The best order of 4 unequal parallel dipoles in a linear harmonic trap

4 classical particles move on the x axis: 2 of kind A (moment q = 1, trap energy 0.5x² − 0.1x), 1 of kind B (moment q = 2, trap energy x² − 0.4x) and 1 of kind C (moment q = 3, trap energy 1.5x²). A pair at distance r adds qq′/r³. Find the order in the ground state, and enclose its energy E₀.

Bounds, including the cost of other orders, are rounded outwards (lower ones down, upper ones up), and the closest rival's energy down and its slack up. Percentages come from the printed bounds.

In a fixed order each pair energy is convex in x′ − x, so it lies above its tangent at trial positions, a constant force 3qq′/r⁴. The particles then decouple. With G the net force on one from the others and the linear term, minimizing kx²/2 − Gx, where k = q, gives E ≥ E_trial − Σ (kx − G)²/(2k) for that whole order. Take ACBA at −2, −0.5, 1, 2.3. For each later particle, a row gives the distance, the pair energy and the force on that particle.
A₁ | 1.5, 0.8889, 1.778 | 3, 0.0741, 0.074 | 4.3, 0.0126, 0.009
C₂ | 1.5, 1.7778, 3.556 | 2.8, 0.1367, 0.146
B₃ | 1.3, 0.9103, 2.101
particle | G | kx | slack
A₁ | −1.761 | −2 | 0.029
C₂ | −1.924 | −1.5 | 0.030
B₃ | 1.929 | 2 | 0.0013
A₄ | 2.356 | 2.3 | 0.0016
The rows' pair energies sum to 0.9756 + 1.9145 + 0.9103, and the trap adds 5.5900. The minimum for ACBA is therefore in [9.328, 9.391].

trial for ACBA | lower | upper | gap/E₀
equal spacing 1.4 from −1.9, matched to the equilibrium | 8.2 | 9.5 | 14%
equilibrium rounded to 0.1 | 9.328 | 9.391 | 0.67%
equilibrium rounded to 0.01 | 9.3793 | 9.3807 | 0.015%
equilibrium rounded to 0.001 | 9.380520 | 9.380551 | 0.00033%

The closest rival, AACB, taken at −2.23, −1.13, 0.16, 1.74, has the unbalanced forces −0.019, −0.059, 0.158, −0.079, so it can't go below its energy less its slack, 9.837 − 0.008 = 9.829. Certifying all 12 orders at their equilibria, in interval arithmetic, took 0.02 s.
rank | order | spacings | E, at least
1 | ACBA | 1.46, 1.51, 1.31 | 9.380547
2 | AACB | 1.10, 1.30, 1.57 | 9.836
3 | ACAB | 1.45, 1.28, 1.20 | 9.839
4 | ABCA | 1.31, 1.47, 1.46 | 10.098
5 | CBAA | 1.50, 1.17, 1.09 | 10.256
6 | CABA | 1.28, 1.15, 1.29 | 10.268
7 | BCAA | 1.52, 1.30, 1.11 | 10.43
8 | CAAB | 1.26, 0.96, 1.17 | 10.89
9 | BACA | 1.17, 1.25, 1.45 | 10.95
10 | AABC | 1.09, 1.17, 1.46 | 11.11
11 | ABAC | 1.29, 1.12, 1.24 | 11.50
12 | BAAC | 1.14, 0.94, 1.23 | 12.52
The first equilibrium's energy is at most 9.380548. So 9.380547 ≤ E₀ ≤ 9.380548, and the ground state is ACBA. Any other order costs at least 0.45 more, about 4.8% of E₀.